Moment bounds for ions of spin 1/2 and 1 joined by two ligands at 90°

The cluster has seven orbitals and 11 electrons, with model parameters in eV:
- ion A: orbital d₁ at ε = −1; U = 4
- ligands L and M: orbitals x and y at ε = −6; U = 4, J = 1.2
- ion B: orbitals d₁ and d₂ at ε = −3.8; U = 4, J = 0.6
Each atom has Σ εᵢnᵢ + U Σ nᵢ↑nᵢ↓, plus Kanamori's (U − 5J/2)nᵢnⱼ − 2J Sᵢ·Sⱼ + J(c†ᵢ↑c†ᵢ↓cⱼ↓cⱼ↑ + h.c.) for each pair of its orbitals. The hopping −t Σσ (c†ᵢσ cⱼσ + h.c.) has t = 1.06 for A(d₁)–L(x), A(d₁)–L(y), B(d₁)–L(y), A(d₁)–M(x), A(d₁)–M(y) and B(d₁)–M(y); t = −1.06 for B(d₁)–L(x) and B(d₁)–M(x).

E(S) is this finite model's lowest energy with total spin S, measured from −30.4 eV, the rounded minimum without hopping. Do high-degree operators on single atoms or bilinears between atoms give the better lower bound?

Bounds are rounded outwards (lower ones down, upper ones up). Gaps and percentages come from the printed numbers, and those marked ≤ are rounded up.

Writing n(s) for n electrons with spin s, the interacting atoms have these lowest energies at and near their fillings:
- A: 0(0) at 0; 1(1/2) at −1; 2(0) at 2
- L and M: 2(0) at −9.2; 2(1) at −11.6; 3(1/2) at −12; 4(0) at −12
- B: 1(1/2) at −3.8; 2(0) at −4.2; 2(1) at −5.4; 3(1/2) at −2.4

Without hopping, a lowest state has 1(1/2) on A, 4(0) on L, 4(0) on M and 2(1) on B, at −1 − 12 − 12 − 5.4. With it, numerical eigenvectors give E(1/2) ≤ −2.15748 and E(3/2) ≤ −2.18549. For certified lower bounds we minimize ⟨H⟩ over symmetric moments that make ⟨X†Y⟩ positive semidefinite for X and Y in one list for the whole cluster, in a state annihilated by Σnᵢ − 11, by the total Sᶻ − S and S⁺, and by operators that lead to an impossible sector. The list always has 1, c, c† and the bilinears within each atom.

One route adds the bilinears between atoms, which gives the D, Q and G conditions. The other makes each interacting atom's density matrix positive, and adds the spin-½ parts of its cubic operators c†cc and quintic ones c†c†ccc, with adjoints, in which just one orbital, a hopping one, appears an odd number of times. For example, with L's orbitals numbered in order, the commutator of c₁↑ with that atom's energy is −6c₁↑ + 4n₁↓c₁↑ + 0.4n₂↑c₁↑ + 1.6n₂↓c₁↑ − 1.2S⁻₂c₁↓ + 1.2c†₁↓c₂↓c₂↑. Spin dressing adds Sᶻc↑ + S⁻c↓, with an ion's spin and another atom's hopping electron.

constraints | moments for each S | seconds | E(1/2) ≥ | E(3/2) ≥ | gap/|E(1/2)|
atomic density matrices | 179, 179 | 0.3 | −2.997 | −2.1941 | 39%
those + cubic | 433, 433 | 1.1 | −2.541 | −2.18556 | 18%
those + cubic + quintic | 937, 937 | 5.0 | −2.492 | −2.18556 | 16%
DQG | 595, 595 | 1.8 | −2.15752 | −2.18550 | ≤0.01%
DQG + atomic density matrices | 607, 607 | 4.5 | −2.15752 | −2.18550 | ≤0.01%
both routes | 1271, 1271 | 18 | −2.15752 | −2.18550 | ≤0.01%
both + spin dressing | 1621, 1621 | 34 | −2.15752 | −2.18550 | ≤0.01%

For the doublet, which hopping takes down to −2.16 eV, DQG ends within 0.04 meV, while the atomic route leaves 334.52 meV. The trial states put the doublet 28.01 meV above the quartet, and the table proves at least 27.97 meV. These are some uncertified optimal moments for S = 1/2, each rounded on its own, where a hop is Σσ (c†c + h.c.).

mean of | first row | with cubic | DQG | last row | trial state, symmetrized
electrons in A(d₁) | 1.000 | 1.097 | 1.201 | 1.201 | 1.201
electrons in L(x) | 1.750 | 1.857 | 1.899 | 1.899 | 1.899
electrons in L(y) | 1.750 | 1.857 | 1.899 | 1.899 | 1.899
electrons in B(d₁) | 1.000 | 1.126 | 1.200 | 1.200 | 1.201
electrons in B(d₂) | 1.999 | 1.350 | 1.001 | 1.001 | 1.000
spin squared on A | 0.750 | 0.678 | 0.599 | 0.599 | 0.599
spin squared on B | 0.752 | 1.403 | 1.746 | 1.746 | 1.748
hop A(d₁)–L(x) | 0.707 | 0.524 | 0.400 | 0.400 | 0.400
hop A(d₁)–L(y) | 0.707 | 0.524 | 0.400 | 0.400 | 0.400
hop L(x)–B(d₁) | −0.707 | −0.482 | −0.401 | −0.401 | −0.400
hop L(y)–B(d₁) | 0.707 | 0.482 | 0.401 | 0.401 | 0.400
spin product of A and B | −0.296 | −0.494 | −0.720 | −0.720 | −0.721

Scaling every hopping changes the comparison as follows, leaving out S = 3/2 (within 1 meV throughout).

S | factor | E(S) ≤ | with cubic | gap | DQG | gap
1/2 | 0.25 | −0.18113 | −0.1849 | 2.1% | −0.18114 | ≤0.01%
1/2 | 0.5 | −0.66692 | −0.7153 | 7.3% | −0.66693 | ≤0.01%
1/2 | 2 | −7.77022 | −7.8684 | 1.3% | −7.77029 | ≤0.01%
1/2 | 4 | −19.95182 | −20.0233 | 0.36% | −19.95185 | ≤0.01%